O(8) quantum rotors on the triangular bilayer

Each site of the infinite triangular bilayer (one layer directly above the other) has a unit vector n with 8 components, whose squared angular momentum L² has levels l(l + 6). A site has 6 in-plane bonds and 1 interlayer bond.
H = ½ Σ L_i² − 20 Σ_in-plane n_i·n_j − 20 Σ_interlayer n_i·n_j.
Bound the ground-state energy per site, e.

Bounds are rounded outwards (lower ones down, upper ones up). Gaps come from the printed bounds.

Write the coupling as −70n·γn, where the matrix γ has 1/7 on in-plane bonds and 1/7 on interlayer bonds. Then −1 ≤ γ ≤ 1, and dropping L² gives e ≥ −70. Next give each bond the share |γ_ij| of its ends' kinetic energy. Its ground state is rotation invariant, and there it is |γ_ij| times the pendulum L² − 140 cos θ, with cos θ = n_i·n_j, which is tridiagonal on the zonal harmonics C_l, since cos θ C_l = ((l + 6)C_(l+1) + l C_(l−1))/(2l + 6). Its off-diagonal entries are negative, so putting any positive numbers in place of the C_l bounds it by the least ratio of a row's value to its C_l. Successive ratios C_l/C_(l−1) = 0.638, 0.565, 0.501, 0.445, 0.396, 0.355, 0.321, 0.304, 0.383, 1, 1, … give at least −89.67. The shares add up to ½ per site, so e ≥ −44.835.

Completing a square gives L_i² ≥ div F_i − F_i² for any tangent field F_i. For a matrix B = b(γ), let F_i be the part of (Bn)_i tangent to the sphere, and s = n_i·(Bn)_i. Then L_i² ≥ 7(B_ii − s) + s² − (Bn)_i², and s² − 7s ≥ −49/4. What is left of H is a quadratic form in unit vectors, which its extreme eigenvalue bounds, so
e ≥ (7/2) tr b − 49/8 − ½ max(b² + 140γ),
with the trace taken per site and the maximum over −1 ≤ γ ≤ 1. Closed walks, with steps u = 1/7 and v = 1/7, give tr γ² = 6u² + v² = 1/7, tr γ³ = 12u³ = 12/343, tr γ⁴ = 90u⁴ + 36u²v² + v⁴ = 127/2401, tr γ⁵ = 360u⁵ + 120u³v² = 480/16807 and tr γ⁶ = 2040u⁶ + 1350u⁴v² + 90u²v⁴ + v⁶ ≈ 0.0296, while tr γ = 0.
b = 9.39 − 7.45γ has tr b = 9.39 and b² + 140γ = 88.1721 + 0.089γ + 55.5025γ² ≤ 143.764, so e ≥ −45.142.
b = 11.78 − 6.8γ − 4.42γ² has tr b = 1951/175 and b² + 140γ = 138.7684 − 20.208γ − 57.8952γ² + 60.112γ³ + 19.5364γ⁴ ≤ 140.314, so e ≥ −37.262.
b = 11.84 − 6.04γ − 3.25γ² − 2.1γ³ has tr b ≈ 11.30224 and b² + 140γ = 140.1856 − 3.0272γ − 40.4784γ² − 10.468γ³ + 35.9305γ⁴ + 13.65γ⁵ + 4.41γ⁶ ≤ 140.243, so e ≥ −36.689.
The spherical model's b = √(140 − 140γ) has tr b ≥ 11.5321 by Gauss quadrature, so e ≥ −35.763, which is the spin-wave energy less 49/8.

From above, independent rotors with |ψ|² = exp(κ cos θ) have ⟨cos θ⟩ = m(κ) = I₄(κ)/I₃(κ) and energy (7/8)κm − 70m². At κ = 20, m = 0.83646 and e ≤ −34.338. If |ψ|² is the distribution of the directions of correlated Gaussian vectors, the bound is only −32.124.

The table collects the lower bounds, by the degree of b. Gaps to −34.338 are relative to the best trial state's |e|, 34.338.
method | e ≥ | gap | seconds
single bonds | −44.835 | 31% | –
degree 1 | −45.142 | 31% | 0.003
degree 2 | −37.262 | 8.5% | 0.005
degree 3 | −36.689 | 6.8% | 0.005
degree 5 | −35.997 | 4.8% | 0.01
degree 8 | −35.818 | 4.3% | 0.06
square root | −35.763 | 4.1% | 0.1
So −35.763 ≤ e ≤ −34.338. Second-order perturbation theory gives −(3 × 400 + 1/2 × 400)/56 ≈ −25.000, above a trial state. Spin waves give −70 + 7/2 × 11.532 ≈ −29.64, above a trial state.

With N components, the coupling scaled as N(N − 1), and the better lower bound's gap relative to the size of the upper bound:
N | factor | e ≥ (bonds) | e ≥ (square root) | e ≤ | state | gap
2 | 1/28 | −1.743 | −1.536 | −1.442 | product | 6.5%
3 | 3/28 | −5.023 | −4.226 | −4.011 | product | 5.4%
5 | 5/14 | −16.26 | −13.22 | −12.63 | product | 4.7%
9 | 9/7 | −57.47 | −45.70 | −43.91 | product | 4.1%
16 | 30/7 | −189.84 | −149.08 | −143.63 | product | 3.8%
32 | 124/7 | −779.80 | −607.81 | −592.42 | Gaussian | 2.6%